Stability against breakup of charges (−2, +5, −1, −2) of masses (1.5, 1, 1, 1) in a plane

Four point charges move in a continuous plane, with H = Σ pᵢ²/2mᵢ + Σᵢ<ⱼ qᵢqⱼ/rᵢⱼ and ħ = 1. Particles 1 to 4 have charges −2, +5, −1, −2 and masses 1.5, 1, 1, 1. E is the bottom of the spectrum, at zero total momentum. Labels such as 12 name groups of particles. Is there a bound state, and by how much?

All bounds are rounded outwards (lower ones down, upper ones up). Percentages come from the printed numbers and, except the first trial function's, are rounded down.

By the HVZ theorem the continuum starts at the lowest breakup into two fragments. A trial energy proves binding only against lower bounds on those. A fragment with no attraction counts as 0, and a pair with attraction −g/r and ν = 1/mᵢ + 1/mⱼ has −2g²/ν. Triples are bounded below by a verified local energy (Barta) or by their pairs. Upper bounds come from Gaussians or from their own breakups. Rounded outwards:
12: g = 10, ν = 5/3, energy −120
23: g = 5, ν = 2, energy −25
24: g = 10, ν = 2, energy −100
123: [−133.753, −133.199], at least 10% below its pair 12
124: [−179.367, −178.774], at least 48% below its pair 12
234: [−113.511, −113.074], at least 13% below its pair 24

The breakups are:
fragments | their charges | energy
124 + 3 | +1, −1 | [−179.367, −178.774]
123 + 4 | +2, −2 | [−133.753, −133.199]
12 + 34 | +3, −3 | −120
234 + 1 | +2, −2 | [−113.511, −113.074]
13 + 24 | −3, +3 | −100
14 + 23 | −4, +4 | −25
134 + 2 | −5, +5 | 0
The lowest is 124 + 3. If the lowest breakup has oppositely charged fragments, their 1/r tail binds them. Here every breakup is of that type. So the system is bound whatever a trial function gives.

A first trial function is exp(−Σ aᵢⱼrᵢⱼ²), with a₁₂ = 48, a₂₃ = 0.46, a₂₄ = 24 and the rest zero. Its kinetic energy is Σaν ≈ (48 × 5/3 + 0.46 × 2 + 24 × 2) ≈ 128.9. Each ⟨1/r⟩ is √(2π/Ω), where Ω is the pair's resistance in a network of conductances aᵢⱼ: Ω₁₂ = 0.02083, Ω₁₃ = 2.195, Ω₁₄ = 0.06250, Ω₂₃ = 2.174, Ω₂₄ = 0.04167, Ω₃₄ = 2.216. The potential energy is −10 × 17.37 + 2 × 1.692 + 4 × 10.03 − 5 × 1.700 − 10 × 12.28 + 2 × 1.684 ≈ −258.1. The total, about −129.2, is 28% short of −179.367.

Sums of such Gaussians, with every aᵢⱼ locally optimized as a random search adds terms, under a growing cap on their widths, give in ball arithmetic the upper bounds U. Margins are relative, and rounded down.
Gaussians | U | margin below −179.367 | below −178.774 (no proof) | seconds
1 | −134.4 | −25.1% | −24.9% | 0.03
3 | −168.3 | −6.18% | −5.86% | 0.09
8 | −178.0 | −0.763% | −0.433% | 0.3
20 | −180.538 | 0.652% | 0.986% | 0.9
60 | −181.272 | 1.06% | 1.39% | 2.6
200 | −181.357 | 1.10% | 1.44% | 10

U first passes −179.367 with 20 Gaussians. The system is bound, by at least 1.99. A separate splitting of H into triples gives E ≥ −184.53, so the binding energy is at most 5.76.

In the last trial state (⟨1/r⟩ is rounded so as to raise the energy, and ⟨r⟩ is uncertified):
pairs | qᵢqⱼ | ⟨1/r⟩ | ⟨r⟩ | ⟨r⟩ of the pair alone
12 | −10 | 22.513 | 0.0905 | 0.0833
13 | +2 | 4.3118 | 0.456 | –
14 | +4 | 11.579 | 0.142 | –
23 | −5 | 4.8280 | 0.452 | 0.200
24 | −10 | 17.651 | 0.116 | 0.100
34 | +2 | 4.0680 | 0.466 | –